Is there a gap in a qubit chain with the moves 0001 ↔ 1000, 0010 ↔ 0100 and 0101 ↔ 1001 ↔ 1010?

Each site of an infinite chain has the states |0⟩, |1⟩, and H = Σhᵢ, where hᵢ acts on 4 consecutive sites as P₁ + P₂ + 3P₃ + (1/2)P₄, with orthogonal projectors on
P₁: 3|0001⟩ − 2|1000⟩
P₂: 2|0010⟩ − 3|0100⟩
P₃: |0101⟩ − 3|1001⟩ + 2|1010⟩
P₄: |1101⟩
Bound Δ, the infimum of the positive spectrum over all finite defects and domain walls between zero-energy states.

All bounds are rounded outwards (lower ones down, upper ones up). The percentage width comes from the printed bounds, as does the percentage after “at least”, which is rounded down.

The moves conserve the count N(1). Up to period 3, the repeating patterns on which no term acts are 0 and 1.

Upper bounds. H maps a finite defect in such patterns only to other shapes and positions of it, and any positive level among these is at least Δ (z is the Bloch phase per step, tried at ±1). A search of hundreds of defects for low levels gave these examples:
- …111 00 111… and …111 010 111… form a closed class, which travels in steps of 1. On it 14H = [[27,−9−18z⁻¹], [−9−18z,22+6z+6z⁻¹]]. At z = 1 the lowest level is (61 − √2965)/28 ≤ 0.2339.
- …000 1 000… only hops, in steps of 1. On it 13H = 26 − 6z − 6z⁻¹ − 6z³ − 6z⁻³. At z = 1 this is 2/13.
- …111 000 111… only hops, in steps of 1. On it 13H = 13 − 6z − 6z⁻¹. At z = 1 this is 1/13.

On 5 sites, h₁+h₂ splits the strings on which it acts into connected classes. Those with the lowest nonzero levels are:
00001 00010 00100 01000 10000: [[9,0,0,−6,0], [0,13,−6,0,−6], [0,−6,13,−6,0], [−6,0,−6,13,0], [0,−6,0,0,4]]/13, characteristic polynomial x(169x² − 260x + 55)(169x² − 416x + 211), eigenvalues 0, (10 − 3√5)/13, (16 − 3√5)/13, (10 + 3√5)/13, (16 + 3√5)/13
00101 01001 01010 10010 10100: [[95,−201,78,0,0], [−201,477,−234,0,0], [78,−234,195,−117,78], [0,0,−117,407,−318], [0,0,78,−318,282]]/182, eigenvalues 0, 0.0989, 0.316, 3.45, 4.13
01011 10011 10101 11001 11010: [[3,−9,6,0,0], [−9,27,−18,0,0], [6,−18,15,−9,6], [0,0,−9,27,−18], [0,0,6,−18,19]]/14, characteristic polynomial x²(98x³ − 637x² + 1116x − 306), eigenvalues 0 (×2), 0.335, 2.66, 3.51
01101 (and 2 more with this spectrum): 1/2

On 7 sites, h₁+h₂+h₃+h₄ has these classes:
0000001 0000010 0000100 0001000 0010000 0100000 1000000: [[9,0,0,−6,0,0,0], [0,13,−6,0,−6,0,0], [0,−6,22,−6,0,−6,0], [−6,0,−6,26,−6,0,−6], [0,−6,0,−6,17,−6,0], [0,0,−6,0,−6,13,0], [0,0,0,−6,0,0,4]]/13, eigenvalues 0.0479, 0.294, 0.605, 1, …
the 21 strings connected to 0000011: eigenvalues 0.0410, 0.0978, 0.122, 0.291, …
the 34 strings connected to 0000111: eigenvalues 0, 0.0198, 0.0295, 0.0314, 0.0872, …
0001111 1000111 1100011 1110001 1111000: [[9,−6,0,0,0], [−6,13,−6,0,0], [0,−6,13,−6,0], [0,0,−6,13,−6], [0,0,0,−6,4]]/13, characteristic polynomial x(169x² − 260x + 55)(169x² − 416x + 211), eigenvalues 0, (10 − 3√5)/13, (16 − 3√5)/13, (10 + 3√5)/13, (16 + 3√5)/13
the 23 strings connected to 0010111: eigenvalues 0 (×2), 0.000915, 0.106, 0.233, 0.287, …
0011011 (and 14 more with this spectrum): 1/2
the 9 strings connected to 0101111: eigenvalues 0 (×2), 0.255, 0.317, 0.400, 2.40, …
1101101: 1

Lower bounds. Let εₘ be the least nonzero level of m consecutive terms with open ends. Terms more than 3 apart commute, so their products are ≥ 0, and ‖h‖ ≤ 3. Squaring the block and adding its translates, as Knabe did, then gives Δ ≥ (mεₘ − 3² × 3)/(m − 3), which no length below makes positive. More flexibly, a semidefinite program makes Σᵢⱼhᵢhⱼ/(m − |i − j|) − γΣhᵢ/m + Y⊗1 − 1⊗Y ≥ 0 on the block, where Y acts on the excited states of m − 1 terms, within each class of strings that they connect. Over all translates Y cancels and only distant products are missing, so H² ≥ γH and Δ ≥ γ.
m | largest matrix | εₘ ≥ | in the class of | unknowns in Y | γ | seconds
4 | 34 | 0.000914 | 0010111 | 221 | fails (≈ −0.76) | 0.1
5 | 67 | 0.000914 | 00101111 | 1105 | fails (≈ −0.059) | 0.9
6 | 125 | 0.000914 | 001011111 | 4938 | 0.07682 | 35
7 | 250 | 0.000914 | 0010111111 | – | not run | 0.2

What mattered at m = 6. Each version of that inequality is limited by a worst block state (uncertified), whose products at distance 0, 1, … add up to about the best γ, in units of its energy. With Y = 0 it has 15, 30, 8, 44, 3, <1% of its energy on successive terms, whereas Y forces equal shares.
version | % of its energy in the leading parts of h | products by distance | γ
Y = 0 | P₃: 35, P₂: 33, P₁: 31, P₄: 1 | 1.691, 0.744, −1.578, −2.056, 0.007, 0.002 | none
no products beyond distance 3 | P₁: 44, P₂: 28, P₃: 16, P₄: 12 | 1.252, −0.155, −0.682, −0.558 | none
full | P₁: 100 | 1.0000, −0.9231, ≈0, ≈0, ≈0, ≈0 | 0.07682

So 0.07682 ≤ Δ ≤ 1/13, a width of 0.13% of the upper bound. The level ε₇ ≤ 0.000915, with 12, 47, 12, 29, ≈0, ≈0, ≈0% of its energy on successive terms, lies at least 98% below Δ: the ends put it inside the bulk gap.